A quantum dot of 17 unit cubes in three layers

Layer 1:
· · · ·
A B C D
E F G ·

Layer 2:
· · · ·
H I J K
L M N ·

Layer 3:
· · O ·
· · P ·
Q · · ·

Layers are stacked along z, with x to the right and y up the page. Bound the lowest eigenvalue λ of the continuum −∇² in the union of A to Q, with ψ = 0 on its surface. Where is the coarse lower bound's slack?

Bounds are rounded outwards (lower ones down, upper ones up). Gaps come from the printed bounds.

Enlarging the dot lowers λ, so the enclosing 4×3×3 box gives λ ≥ π²(1/16 + 1/9 + 1/9) ≥ 2.810. The ball of the same volume 17, with a radius just under 1.5951, lies lower too (Faber–Krahn), so λ ≥ π²/1.5951² ≥ 3.879. Along a wall-to-wall chord of length ℓ, the kinetic energy is at least π²/ℓ² per unit probability. Summed over the axis-parallel chords through a point, 1/ℓ² is 1/16 + 1/9 + 1/4 = 61/144 in C and J; 1/9 + 1/9 + 1/4 = 17/36 in E and L; 1/16 + 1/4 + 1/4 = 9/16 in A, B, H and I; 1/9 + 1/4 + 1/4 = 11/18 in F, G, M and N; 1/16 + 1/4 + 1 = 21/16 in D and K; 1/9 + 1/4 + 1 = 49/36 in P; and no less in O and Q. So λ ≥ 61π²/144 ≥ 4.180.

A plane section, which costs at least its own lowest level (certified separately), can replace two of the chords. Each cube then pays for its section and for the chord normal to it.

normal | sections and their lower bounds | a cheapest cube | λ ≥
x | CGJNOP 4.66; AEHLQ 4.69; BFIM 4.93; DK 12.33 | C: 4.66 + π²/16 | 5.27
y | ABCDHIJKP 2.88; EFGLMNQ 3.47; O 19.73 | A: 2.88 + π²/4 | 5.34
z | ABCDEFG, HIJKLMN 3.49; OP 12.33; Q 19.73 | C: 3.49 + π²/9 | 4.58

The inscribed 3×2×2 box ABCEFGHIJLMN gives λ ≤ 11π²/18 ≤ 6.032. A better trial state mixes the normalized ground states of four boxes, each extended by zero: u₁ on ABCEFGHIJLMN (3×2×2, level 6.032), u₂ on ABCDHIJK (4×1×2, level 12.96), u₃ on CJP (1×1×3, level 20.84) and u₄ on ELQ (1×1×3, level 20.84). Where they overlap, (∫uᵢuⱼ, ∫∇uᵢ·∇uⱼ) is (0.534, 2.97) for u₁u₂; (0.174, 0.812) for u₁u₃ and u₁u₄; (0.469, 5.45) for u₂u₃. These are rounded to the safe side, and ψ = 50u₁ + 2u₂ + u₃ + u₄ has ∫ψ² ≥ 2649.476 and ∫|∇ψ|² ≤ 15951.72, so λ ≤ 6.021.

Hersch's method gives each shared face its own number p, and adds p∫ψ² over that face to the energy on one side and −p∫ψ² on the other, which changes nothing in total. Each cube then separates into intervals with these Robin coefficients at their ends (∞ at walls), and λ is at least the lowest cube's level. The table gives each interval's two coefficients and its ground state, with rounded constants and coordinates measured within the cube, and adds up the exact levels, each rounded down.

cube | x ends: ground state | y | z | level ≥
A | (∞, −0.66): sin(0.976x) | (0.02, ∞): sin(1.58(1−y)) | (∞, −0.06): sin(1.53z) | 0.953 + 2.507 + 2.345 = 5.805
B | (0.66, 0.46): cos(1.01x − 0.58) | (−0.01, ∞): sin(1.56(1−y)) | (∞, −0.06): sin(1.53z) | 1.015 + 2.447 + 2.345 = 5.807
C | (−0.46, 2.47): sin(0.718(1−x) + 0.28) | (0.23, ∞): sin(1.70(1−y)) | (∞, −0.04): sin(1.54z) | 0.515 + 2.906 + 2.386 = 5.807
D | (−2.47, ∞): sinh(2.43(1−x)) | (∞, ∞): sin(πy) | (∞, −0.28): sin(1.37z) | −5.916 + 9.869 + 1.874 = 5.827
E | (∞, −0.66): sin(0.976x) | (∞, −0.02): sin(1.56y) | (∞, −0.01): sin(1.56z) | 0.953 + 2.427 + 2.447 = 5.827
F | (0.66, 0.42): cos(0.990x − 0.59) | (∞, 0.01): sin(1.58y) | (∞, −0.06): sin(1.53z) | 0.979 + 2.487 + 2.345 = 5.811
G | (−0.42, ∞): sin(1.25(1−x)) | (∞, −0.23): sin(1.41y) | (∞, −0.09): sin(1.51z) | 1.551 + 1.985 + 2.284 = 5.820
H | (∞, −0.59): sin(1.06x) | (−0.18, ∞): sin(1.45(1−y)) | (0.06, ∞): sin(1.61(1−z)) | 1.133 + 2.093 + 2.585 = 5.811
I | (0.59, 0.24): cos(0.867x − 0.60) | (0, ∞): cos(πy/2) | (0.06, ∞): sin(1.61(1−z)) | 0.752 + 2.467 + 2.585 = 5.804
J | (−0.24, 2.68): sin(0.980(1−x) + 0.35) | (0.47, ∞): sin(1.82(1−y)) | (0.04, 3.25): sin(1.24(1−z) + 0.36) | 0.960 + 3.323 + 1.534 = 5.817
K | (−2.68, ∞): sinh(2.65(1−x)) | (∞, ∞): sin(πy) | (0.28, ∞): sin(1.73(1−z)) | −7.042 + 9.869 + 2.996 = 5.823
L | (∞, −0.47): sin(1.20x) | (∞, 0.18): sin(1.68y) | (0.01, 3.73): sin(1.25(1−z) + 0.32) | 1.431 + 2.814 + 1.573 = 5.818
M | (0.47, 0.34): cos(0.869x − 0.50) | (∞, 0): sin(πy/2) | (0.06, ∞): sin(1.61(1−z)) | 0.754 + 2.467 + 2.585 = 5.806
N | (−0.34, ∞): sin(1.32(1−x)) | (∞, −0.47): sin(1.20y) | (0.09, ∞): sin(1.63(1−z)) | 1.738 + 1.431 + 2.644 = 5.813
O | (∞, ∞): sin(πx) | (−3.73, ∞): sinh(3.73(1−y)) | (∞, ∞): sin(πz) | 9.869 − 13.881 + 9.869 = 5.857
P | (∞, ∞): sin(πx) | (∞, 3.73): sin(2.54y) | (−3.25, ∞): sinh(3.24(1−z)) | 9.869 + 6.467 − 10.498 = 5.838
Q | (∞, ∞): sin(πx) | (∞, ∞): sin(πy) | (−3.73, ∞): sinh(3.73(1−z)) | 9.869 + 9.869 − 13.881 = 5.857

Hence λ ≥ 5.804, set by I, which beats the planes' 5.34. Subdividing tightens this. Each row below uses the optimal p on its grid for the lower bound, and Rayleigh–Ritz with piecewise triquadratic functions for the upper one. Graded parts grow as 1:3:5 from both ends.

parts per side | numbers p | functions | lower | upper | gap/upper | time
1 | 26 | 57 | 5.812 | 5.976 | 2.7% | 10 ms
2 equal | 308 | 731 | 5.853 | 5.925 | 1.2% | 60 ms
4 equal | 2864 | 7191 | 5.882 | 5.916 | 0.57% | 0.7 s
4 graded | 2864 | 7191 | 5.891 | 5.914 | 0.39% | 0.8 s
6 graded | 10116 | 25907 | 5.900 | 5.912 | 0.20% | 6.5 s

With undivided cubes, the best p makes all 17 levels equal, and their Lagrange multipliers act as probabilities. On the best trial state the 17 inequalities have a total slack of 5.912 − 5.812 ≈ 0.10. The shares, uncertified, are:

cube | multiplier | trial probability | slack
I | 14.4% | 14.8% | 2.1%
M | 14.4% | 14.6% | 1.4%
B | 13.6% | 14.4% | 0.2%
F | 13.7% | 14.3% | 0.6%
J | 8.4% | 6.8% | 45.2%
C | 6.4% | 6.1% | 14.4%
N | 5.8% | 5.4% | 4.6%
G | 5.3% | 5.2% | 1.8%
L | 4.9% | 4.8% | 18.3%
H | 4.2% | 4.5% | 0.8%
E | 3.9% | 4.4% | 0.1%
A | 4.0% | 4.4% | 0.1%
K | 0.3% | 0.1% | 2.1%
D | 0.3% | 0.1% | 1.8%
P | 0.3% | 0.1% | 4.2%
Q | 0.1% | <0.1% | 2.2%
O | <0.1% | <0.1% | 0.1%